Glauber dynamics of the Ising model with mixed couplings on the tetragonal lattice

Every site of the tetragonal lattice (each site has 4 in-plane bonds and 2 interlayer bonds) has a spin + or −. A configuration's weight has a factor 4/3 per in-plane bond with equal spins and 3/4 per interlayer bond with equal spins. At rate 1 each site is redrawn given the rest. Bound the generator's least nonzero decay rate Δ, for all large periodic systems whose sides are multiples of 6 cells.

All bounds and ranges are rounded outwards (lower limits down, upper ones up). The percentage width comes from the printed bounds.

Dobrushin's bound. A one-site difference between two coupled copies heals at rate 1. It spreads to a neighbour no faster than its influence, the total variation by which it changes that neighbour's law. So Δ ≥ 1 − Σ influence. Throughout, outside neighbours are treated as independent, even if shared or adjacent, which only adds cases. A site's law, as one neighbour (the partner) changes, with one row for each value of its odds:
other neighbours | odds +:− without the partner | P(+) if the partner is +, − | influence (decimals rounded up)
in-plane bond:
in-plane +++, interlayer ++ | 4:3 | 16/25, 1/2 | 7/50
in-plane +++, interlayer +− | 64:27 | 256/337, 16/25 | 1008/8425
in-plane +++, interlayer −− | 1024:243 | 4096/4825, 256/337 | 0.0893
in-plane ++−, interlayer ++ | 3:4 | 1/2, 9/25 | 7/50
in-plane +−−, interlayer ++ | 27:64 | 9/25, 81/337 | 1008/8425
in-plane −−−, interlayer ++ | 243:1024 | 81/337, 729/4825 | 0.0893
interlayer bond:
in-plane ++++, interlayer + | 64:27 | 16/25, 256/337 | 1008/8425
in-plane ++++, interlayer − | 1024:243 | 256/337, 4096/4825 | 0.0893
in-plane +++−, interlayer + | 4:3 | 1/2, 16/25 | 7/50
in-plane ++−−, interlayer + | 3:4 | 9/25, 1/2 | 7/50
in-plane +−−−, interlayer + | 27:64 | 81/337, 9/25 | 1008/8425
in-plane −−−−, interlayer + | 243:1024 | 729/4825, 81/337 | 0.0893
Here 1 − (4·0.14 + 2·0.14) gives Δ ≥ 4/25.

Pairs. Minus the generator is a sum H of projectors hₓ = 1 − (conditional average over site x), which commute unless adjacent, so H² ≥ H + Σ{h,h′} over bonds. Also {h,h′} ≥ −c(h + h′), with c the two sites' maximal correlation given the rest. The largest distinct values:
bond | their odds without each other | joint weights | c²
in-plane | 4:3, 4:3 | [[16,9], [9,9]] | 63²/(25·18·25·18) = 49/2500
interlayer | 4:3, 4:3 | [[16,16], [16,9]] | 112²/(32·25·32·25) = 49/2500
So the largest c on each bond equals the largest influence, and this gains nothing on Dobrushin.

The coefficient of h may depend on the other sites, which h leaves alone. An exact check shows {h,h′} + ah + a′h′ ≥ 0 with these a, listed by the site's odds without its partner, for partner +, −:
interlayer bond: 64:27 → 0.111, 0.143; 1024:243 → 0.078, 0.15; 243:1024 → 0.15, 0.078; 4:3 → 0.134, 0.149; 27:64 → 0.143, 0.111; 3:4 → 0.149, 0.134
in-plane bond: 4:3 → 0.147, 0.136; 64:27 → 0.148, 0.11; 1024:243 → 0.128, 0.082; 27:64 → 0.11, 0.148; 243:1024 → 0.082, 0.128; 3:4 → 0.136, 0.147
Over its bonds, a site's a add up, for example, to 2·0.134 + 0.136 + 3·0.136 = 0.812 amid in-plane +++−, interlayer ++; 0.111 + 0.149 + 3·0.147 + 0.11 = 0.811 amid in-plane +++−, interlayer +−; 2·0.149 + 2·0.11 + 2·0.147 = 0.812 amid in-plane ++−−, interlayer ++; 0.134 + 0.134 + 2·0.136 + 2·0.136 = 0.812 amid in-plane ++−−, interlayer +−; 2·0.149 + 2·0.147 + 2·0.11 = 0.812 amid in-plane ++−−, interlayer −−; 0.111 + 0.149 + 0.11 + 3·0.147 = 0.811 amid in-plane +−−−, interlayer +−; 2·0.134 + 3·0.136 + 0.136 = 0.812 amid in-plane +−−−, interlayer −−; 0.078 + 0.143 + 4·0.148 = 0.813 amid in-plane −−−−, interlayer +−. The largest possible sum is 0.813, so Δ ≥ 0.187.

Clusters. A semidefinite program shares the products in H² among the bonds and the connected sets of k sites, so that each set's Σb{h,h′} + Σah is ≥ 0 for every boundary. Then Δ ≥ 1 − Σa, summed over the sets that contain a site.
k | shapes | boundary cases | Δ ≥ (each a constant) | Δ ≥ (each a depends on the neighbours) | unknowns in the latter | seconds
2 | 2 | 42 | 0.159 | 0.191 | 24 | 0.03
3 | 3 | 432 | 0.159 | 0.202 | 129 | 0.6
Without the positive products of non-neighbours, k = 3 gives 0.200.

Upper bound. Δ ≤ ⟨H²⟩/⟨H⟩ for any test function. Take Σεₓuₓ, with u = 1, −1 on +, − and ε changing sign across interlayer bonds only. With dₓ = hₓuₓ, the ratio is 1 + 2Σ_bonds Re(ε*ε′)⟨dd′⟩/Σ_sites |ε|²⟨d²⟩. Each average lies between its extremes over all boundary conditions of a surrounding patch:
patch | ⟨d²⟩ | ⟨dd′⟩ in-plane | ⟨dd′⟩ interlayer | Δ ≤
12 sites (0.02 s) | 0.75 to 0.914 | −0.122 to −0.085 | 0.085 to 0.122 | 0.443
14 sites (0.04 s) | 0.763 to 0.908 | −0.122 to −0.087 | 0.087 to 0.122 | 0.426
20 sites (1 s) | 0.798 to 0.892 | −0.119 to −0.092 | 0.092 to 0.119 | 0.382
Per cell, the last is 1 + (−4·0.092 − 2·0.092)/(0.892). So 0.202 ≤ Δ ≤ 0.382, a width of 47% of the upper bound.